Temple and Schur bounds for Cu₄ as a triangle with a dangling site

All 4 sites are Cu²⁺ (s = 1/2). H = Σ J Sᵢ·Sⱼ over 4 bonds (model values, cm⁻¹):
J = 60 on 1–3
J = 40 on 1–2, 2–3
J = 36 on 3–4
Bound E(S), the lowest energy of total spin S, and find the ground state's spin.

Bounds are rounded outwards (lower ones down, upper ones up), and the squared elements w and the terms of Schur's sum are rounded up. Errors and differences come from the printed numbers.

With S(…) summing spins, H is H₀ = 40 S₁·S₂ + 40 S(1,2,4)·S₃ plus V = 20 S₁·S₃ − 4 S₃·S₄. If S(1,2) and S(1,2,4) have spins a and b, H₀ has Kambe's levels ε = 20 a(a+1) − 20 b(b+1) + 20 S(S+1) − 45. Piece by piece,
  20 S₁·S₃ ≥ −20×(1/2)×(1/2 + 1) = −15
  −4 S₃·S₄ ≥ −4×(1/2)×(1/2) = −1
So V ≥ −15 − 1 = −16.

By Weyl, a sector's nth level is at least its nth ε − 16; ρ is this bound for n = 2. Its first Kambe state has ⟨H⟩ = η ≥ E, where each bond of V adds J × projection factors × the dot product of the groups it joins. V's squared elements w to other states follow from 6j symbols, and only nonzero ones are listed. Temple gives E ≥ η − Σw/(ρ − η) if η < ρ. The Schur complement gives E ≥ L if L < ρ and Σ w/(ε − 16 − L) ≤ η − L.

S = 1, 3 multiplets: (a, b) = (1, 3/2) at ε = −40, (0, 1/2) at −20, (1, 1/2) at 20.
  η = −40 + 20×(1/3)×(−5/4) − 4×(1/3)×(−5/4) = −140/3, between −46.667 and −46.666, and ρ = −36.
  To (0, 1/2) at −20: w = 20²×1/6 < 66.67
  To (1, 1/2) at 20: w = (20 + 2×4)²×1/18 < 43.56
  Temple: E ≥ −46.667 − 110.23/10.666 ≥ −57.01, worse than Weyl's −56.
  Schur: L = −51.7 works, as 66.67/15.7 + 43.56/55.7 ≤ 4.247 + 0.783 = 5.03 ≤ 5.033.

S = 0, 2 multiplets: (a, b) = (0, 1/2) at ε = −60, (1, 1/2) at −20.
  η = −60 + 0 − 4×(−3/4) = −57, and ρ = −36.
  To (1, 1/2) at −20: w = 20²×3/16 = 75
  Temple: E ≥ −57 − 75/21 ≥ −60.58.
  Schur: L = −60.12 works, as 75/24.12 ≤ 3.11 ≤ 3.12.

Diagonalization certifies −49.740 ≤ E(1) ≤ −49.739. Errors from that upper end, relative to η − E ≈ −46.666 + 49.739 = 3.073, with Schur and Ritz keeping the lowest Kambe states exactly:
  Weyl: ≥ −56 (204%)
  Temple: ≥ −57.01 (237%)
  1 state: ≥ −51.7 (64%), ≤ −46.666 (100%)
  2 states: ≥ −49.99 (8.2%), ≤ −49.04 (23%)
Second-order perturbation theory, −46.666 − 66.67/20 − 43.56/60 ≈ −50.73, is too low by 32% of η − E.

For other spins Weyl gives E(2) ≥ 24 from (1, 3/2). So S = 0 is lowest, by between −49.74 + 57 = 7.26 and −49.739 + 60.12 = 10.381 cm⁻¹.